The Neumann gap of a nonomino

· A B C
D E F ·
G H I ·

With ∂ψ/∂n = 0 on the boundary of these 9 unit squares, the continuum −∇² has λ₁ = 0. Bound λ₂. Where does the comparison with a graph lose?

Bounds are rounded outwards (lower ones down, upper ones up). Widths come from the printed bounds.

Let m be the mean of ψ on a square. Over adjacent pairs, Σ(m − m′)² ≤ ∫|∇ψ|², and the variance within the squares is at most ∫|∇ψ|²/π². Adding the variances between and within them gives 1/λ₂ ≤ 1/a + 1/π², where a is the gap of the squares' graph Laplacian.

Dropping BF, GH and HI leaves a tree. Join every pair of squares by its path. By Cauchy–Schwarz, 9/a is at most the largest total length of the paths through one link.

link | smaller side | sizes | each side's summed distances to it | total length
AE | ABC | 3, 6 | 3, 7 | 3×6 + 6×3 + 3×7 = 57
AB | BC | 2, 7 | 1, 13 | 2×7 + 7×1 + 2×13 = 47
DE | DG | 2, 7 | 1, 10 | 2×7 + 7×1 + 2×10 = 41
EF | FI | 2, 7 | 1, 10 | 2×7 + 7×1 + 2×10 = 41
BC | C | 1, 8 | 0, 20 | 8 + 20 = 28
DG | G | 1, 8 | 0, 17 | 8 + 17 = 25
FI | I | 1, 8 | 0, 17 | 8 + 17 = 25
EH | H | 1, 8 | 0, 12 | 8 + 12 = 20

So a ≥ 3/19 and λ₂ ≥ 0.155. The full Laplacian has the diagonal (2, 3, 1, 2, 4, 3, 2, 3, 2). With 0.488 taken off it, the pivots are 1.51, 1.85, −0.028, 1.51, 6.46, 7.66, 0.742, 0.439, 0.0031. Only C's is negative, so a > 0.488 and λ₂ ≥ 0.465. From above, try a bilinear ψ with these corner values:

  ·   4   8  18  22
−11  −4   4  13  23
−13 −10  −3  −1   ·
−14 −12  −7  −5   ·

Summed from A to I, ∫|∇ψ|² = (448 + 664 + 354 + 262 + 592 + 892 + 52 + 274 + 120)/6 = 1829/3, ∫ψ² = (544 + 4492 + 13164 + 3376 + 676 + 814 + 5428 + 2440 + 636)/36 = 15785/18 and ∫ψ = −1. Without its mean, ψ gives λ₂ ≤ 0.696. On triangles of diameter h, Crouzeix–Raviart elements with Liu's correction, and conforming linear ones, give these lower and upper bounds:

h | edges | lower | upper | width/upper | time
1 | 61 | 0.544 | 0.690 | 21% | 9 ms
1/2 | 230 | 0.581 | 0.634 | 8.4% | 20 ms
1/4 | 892 | 0.596 | 0.616 | 3.2% | 30 ms
1/8 | 3512 | 0.6016 | 0.6089 | 1.2% | 0.2 s (also bounding λ₃ to λ₆)

Test each step on an accurate normalized trial state, of energy 0.6051 (uncertified). Its Σ(m − m′)² is 0.474, which is 78% of that energy. Its means carry 95.5% of the norm, and their Rayleigh quotient on the graph is 0.496, against a ≈ 0.488. The largest jumps in m are 0.30 at BC, 0.28 at BF, 0.24 at AE and 0.23 at AB.